The dipole moment μ_z of TeO₂ from energy bounds alone

TeO₂ lies in the yz plane, with z pointing from Te along the bisector of its two equal bonds. It has Te–O = 1.83 Å and ∠OTeO = 112°. Ĥ is the Coulomb Hamiltonian of 10 electrons (30 more are frozen) in 9 orbitals: 8a₁² 3b₁² 6b₂² 9a₁² 2a₂² of Hartree–Fock (RHF) in def2-TZVP (whose core potential replaces a further 28 electrons, not counted in the labels), and the span of their 4 most occupied MP2 natural virtuals. Its rounded integrals define a finite-basis problem, not the continuum one. Energies are in mEh, with totals counted from E(RHF) = −416.658 Eh. The Fock levels are 8a₁ −556, 3b₁ −523, 6b₂ −478, 9a₁ −447, 2a₂ −441, 4b₁ 69, 7b₂ 357, 10a₁ 361 and 3a₂ 810. Percentages are uncertified weights of vectors in excitations i → a of the RHF determinant (only the largest are listed).

ψ is the lowest of 1368 ¹A₁ states (in C₂v), and A is the dipole moment μ_z, Σqz over all charges q, about the centre of nuclear charge (in D). Operators are projected on these states. Enclose ⟨A⟩ in ψ from the concavity of the lowest energy of Ĥ + λA, using a sharp floor under the second level and these trial states, found anew at each λ in fixed orbitals: Ritz vectors in the Hartree–Fock determinant's Krylov spaces. Bounds are rounded outwards. Widths are taken from the printed bounds; other table entries, intermediate steps and diagnostics use unrounded values.

As exceptions, the worked example's bounds on ⟨A⟩, its δ, each λ* and ratios quoted in the text come from the printed numbers. The Ritz bound U is rounded up, and Temple's L down.

Shell by shell, RHF gives 19.414 (frozen electrons) − 2×1.919 (8a₁) − 2×2.187 (3b₁) − 2×3.444 (6b₂) − 2×1.188 (9a₁) − 2×3.425 (2a₂) ≈ −4.91. A's spectrum lies between A₋ = −16.3 and A₊ = 11.8. With ψ as a trial state, the lowest ¹A₁ level of Ĥ + λ(A + 4.9) obeys E₀(λ) ≤ E₀(0) + λ(⟨A⟩ + 4.9). So ⟨A⟩ is enclosed by a Ritz bound U ≥ E₀(0) and Temple's L = E − σ²/(β − E) ≤ E₀(±λ), where E and σ are a trial state's mean energy and spread. β is the second level (at λ = 0, 50% 3b₁ → 4b₁) rounded down, and is proved by an untimed Cholesky factorization after lifting the lowest state. λ is in mEh per D.

Krylov 6 (6 functions) has U = −139.99. At λ = 10, L = −136.462 − 29.449²/(179 + 136.462) ≈ −139.22, so ⟨A⟩ ≥ −4.9 + (−139.22 + 139.99)/10 ≈ −4.9. At λ = −10, L = −147.197 − 42.529²/(129 + 147.197) ≈ −153.75, so ⟨A⟩ ≤ −4.9 + (−139.99 + 153.75)/10 ≈ −3.5.
λ | E | σ | β | L | ⟨A⟩
−50 | −214.94 | 92.2 | 8 | −253.07 | ≤ −2.6
−20 | −158.19 | 52.3 | 100 | −168.80 | ≤ −3.4
−10 | −147.20 | 42.5 | 129 | −153.75 | ≤ −3.5
−5 | −143.13 | 38.3 | 142 | −148.29 | ≤ −3.2
−2 | −141.14 | 36.1 | 150 | −145.62 | ≤ −2.0
0 | −140.00 | 34.7 | 156 | −144.07 | –
2 | −139.00 | 33.4 | 161 | −142.73 | ≥ −6.3
5 | −137.78 | 31.7 | 168 | −141.07 | ≥ −5.2
10 | −136.46 | 29.4 | 179 | −139.22 | ≥ −4.9
20 | −136.46 | 27.7 | 198 | −138.76 | ≥ −4.9
50 | −157.04 | 42.1 | 216 | −161.81 | ≥ −5.4

Summed over excited states, the uncertified curvature −E₀″(0) is χ = 2×1.78²/297 (50% 3b₁ → 4b₁) + 2×0.675²/488 (52% 9a₁ → 10a₁) + 2×0.803²/595 (30% 6b₂ 2a₂ → 4b₁ 10a₁) + 2×1.43²/618 (35% 8a₁ → 10a₁) + … ≈ 0.0395. If the uncertainty δ = U − L(0) = 4.08 and χ stayed constant, ±λ would give a width of 2δ/λ + χλ, which is least, 1.1, at λ* = √(8.16/0.0395) ≈ 14. Of the actual 1.4, rounding aside, about 55% comes from the errors of L, 30% from curvature and the rest from the error of U. Upper bounds E cannot replace L: doing so at λ = ±1 would claim [−4.384, −4.347], and miss the true −4.315.

For each trial space, trying round λ in a range set by λ*, the excitation gap and A's spread, and with the width in units of 0.599, the distance from RHF's −4.914 to the uncertified true −4.315:
trial | dimension | ms each | δ | λ* | best λ tried | lower | upper | width
RHF | 1 | <0.1 | 1300 | 260 | 50, −20 | A₋ | A₊ | 47
Krylov 2 | 2 | 2 | 160 | 90 | ±50 | −9 | 5 | 23
Krylov 4 | 4 | 4 | 21 | 33 | ±20 | −5.6 | −2.0 | 6.0
Krylov 6 | 6 | 6 | 4.1 | 14 | ±10 | −4.9 | −3.5 | 2.3
Krylov 8 | 8 | 8 | 1.0 | 7.1 | ±5 | −4.58 | −3.94 | 1.1
Krylov 12 | 12 | 12 | 0.055 | 1.7 | ±2 | −4.38 | −4.24 | 0.23
Krylov 16 | 16 | 16 | 0.0010 | 0.23 | ±0.2 | −4.325 | −4.306 | 0.032

From Krylov 6 to Krylov 16, δ shrinks 4100-fold and the width 74-fold. The RHF value, −4.9137, is first excluded by Krylov 6, and Krylov 16 proves that correlation in this space raises ⟨A⟩ by 0.588 to 0.608 D. ⟨A⟩ is negative, as Krylov 4 is the first to prove. Of the uncertified shift, 0.599, changes of occupation (chiefly 3b₁ −0.048, 6b₂ −0.040, 2a₂ −0.110, 4b₁ +0.139 and 10a₁ +0.054) supply 0.331. The other 0.268 is off-diagonal, A_pq times the density matrix, with its largest terms from 3b₁–4b₁ (2×1.97×0.0886 ≈ 0.35), 9a₁–10a₁ (2×0.910×(−0.0705) ≈ −0.13) and 8a₁–10a₁ (2×0.982×0.0457 ≈ 0.090).